Lehmann's bounds on two ¹Σ⁺ levels of BBe⁷⁺ at R = 0.4 bohr

Two electrons move in the continuum around fixed nuclei: B and Be are a distance R apart, where R = 0.4. In atomic units Ĥ = h₁ + h₂ + 1/r₁₂, with h = −∇²/2 − 5/r_B − 4/r_Be. Energies omit the nuclear repulsion, 20/0.4 = 50. The point group is C∞v, of whose rotations about the z axis only multiples of 45° are used to sort the states. In the sector ¹Σ⁺ (totally symmetric), the levels are E₀ ≤ E₁ ≤ …, with each multiplet counted once. Enclose the lowest few together.

Energy bounds are rounded outwards (lower ones and ρ down, upper ones up), and certified gaps are rounded up. The height above E₀ and its percentage come from the printed bounds.

The states of h below −2.02 are counted by the eigenvalues above 1 of its Birman–Schwinger kernel. Expanding that in 1300 Sturmians, with a bound on the rest, shows that eigenvalue number 31 is at most 0.931, so there are only 30: 10×σ + 6×π + 3×δ + φ. Gaussian orbitals |i⟩ approximate those, and 3×σ + 2×π more allow for correlation. Bounds on their residuals prove h ≥ Σ eᵢ|i⟩⟨i| − 2.02(1 − P), where P projects on all 37. These are the main ones used below, with their radius about the centre of charge, their mean inverse distance from each kind of centre (which shows where they sit) and their e:

orbital | √⟨r²⟩ | ⟨1/r_B⟩ | ⟨1/r_Be⟩ | e
1σ | 0.322 | 4.68 | 3.52 | −23.703
2σ | 0.493 | 3.02 | 3.47 | −13.098
3σ | 0.958 | 1.54 | 1.37 | −7.564
4σ | 1.3 | 1.14 | 1.21 | −5.128
5σ | 1.2 | 1.10 | 1.11 | −4.714
6σ | 1.9 | 0.77 | 0.71 | −3.686
7σ | 2.5 | 0.61 | 0.64 | −2.769

Without repulsion a configuration has its bare energy, the sum of its e. A state with an electron outside P is only known to lie above −23.703 − 2.02 = −25.723, a ceiling on every bound from these orbitals. Bazley's projection restores part of the repulsion: by Cauchy–Schwarz, 1/r₁₂ is at least the operator that is (Q r₁₂ Q)⁻¹ on a set Q of configurations and 0 elsewhere, so that replacement lowers every level.

Alone in Q, a configuration is lifted by 1/⟨r₁₂⟩, which is less than its true ⟨1/r₁₂⟩, while the others stay at their bare energies. The lowest few are:

sector | configuration | bare | ⟨r₁₂⟩ | bare + 1/⟨r₁₂⟩ | ⟨1/r₁₂⟩
¹Σ⁺ | (1σ)² | −23.703 − 23.703 = −47.406 | 0.4103 | −44.97 | 3.23
¹Σ⁺ | 1σ 2σ | −23.703 − 13.098 = −36.801 | 0.4577 | −34.62 | 3.03
¹Σ⁺ | 1σ 3σ | −23.703 − 7.564 = −31.267 | 0.9280 | −30.19 | 1.49
¹Σ⁺ | 1σ 4σ | −23.703 − 5.128 = −28.831 | 1.268 | −28.04 | 1.09
¹Σ⁺ | 1σ 5σ | −23.703 − 4.714 = −28.417 | 1.132 | −27.53 | 1.10
¹Σ⁺ | 1σ 6σ | −23.703 − 3.686 = −27.389 | 1.849 | −26.85 | 0.748
¹Σ⁺ | 1σ 7σ | −23.703 − 2.769 = −26.472 | 2.370 | −26.05 | 0.592

That projection supplies a ρ ≤ Eₙ. Take the lowest n Ritz functions ψ of K correlated Gaussians, with upper bounds λ and residuals r = (Ĥ − λ)ψ. If their matrix of (Ĥ − x)(Ĥ − ρ) has k negative eigenvalues, then at least k levels lie between x and ρ, so Eₙ₋ₖ > x. That is Lehmann's bound. Even with half its kinetic energy, h is certified to stay above −37. So with T the electrons' kinetic energy and any s > 0, Ĥ + c ≥ (T + s)/2 for c = 74 + s/2. Dividing the product by Ĥ + c gives a weighted bound, in which (ρ + c)μ takes the place of ‖r‖² when x is near λ, for a certified μ ≥ 2⟨r|(T + s)⁻¹|r⟩. For comparison, "one by one" estimates the gap from applying that to single functions from the top down, each taking as its ρ the better of the result for the level above and Bazley's bound on it.

¹Σ⁺ has 13·14/2 (σ⊗σ) + 8·9/2 (π⊗π) + 3·4/2 (δ⊗δ) + 1·2/2 (φ⊗φ) = 134 configurations. With Q made from the lowest orbitals:

orbitals | size of Q | E₀ ≥ | E₁ ≥ | E₂ ≥
1 | 1 | −44.969 | −36.801 | −31.267
2 | 3 | −44.899 | −34.599 | −31.267
4 | 4 | −44.881 | −34.599 | −31.267
5 | 7 | −44.821 | −34.597 | −30.134
7 | 16 | −44.808 | −34.510 | −30.125
13 | 22 | −44.801 | −34.505 | −30.124
18 | 47 | −44.781 | −34.476 | −30.077
30 | 83 | −44.771 | −34.475 | −30.063
33 | 101 | −44.729 | −34.279 | −30.050
37 | 134 | −44.517 | −34.159 | −29.925

Take n = 2, ρ = −29.925, s = 20 and c = 84. In brackets is each Ritz value's gap to its weighted lower bound, with both rounded outwards:

K | λ₀ | λ₁ | seconds
8 | −44.027 (2.044) | −33.475 (9.348) | 0.1
16 | −44.210 (0.674) | −33.814 (2.824) | 0.3
32 | −44.273 (0.108) | −33.902 (0.543) | 0.6
64 | −44.283 (0.015) | −33.919 (0.065) | 1.5
128 | −44.2848 (0.0012) | −33.9213 (0.0056) | 5.2
256 | −44.28496 (0.00012) | −33.92146 (0.00074) | 20

At K = 256, the certified gaps compare with the estimates from the matrix's diagonal alone:

level | ‖r‖²/(ρ − λ) | unweighted gap | μ(ρ + c)/(ρ − λ) | weighted gap | one by one
E₀ | 4.95/14.35996 ≈ 0.34 | 0.35 | 2.95×10⁻⁵·54.075/14.35996 ≈ 0.00011 | 0.00012 | 0.00014
E₁ | 4.63/3.99646 ≈ 1.2 | 1.2 | 5.44×10⁻⁵·54.075/3.99646 ≈ 0.00074 | 0.00074 | 0.00074

level | leading configurations (uncertified) | best enclosure | height above E₀
E₀ | (1σ)² over 99% | [−44.28508, −44.28496] | —
E₁ | 1σ 2σ 98% | [−33.92220, −33.92146] | [10.36276, 10.36362] (±0.0041%)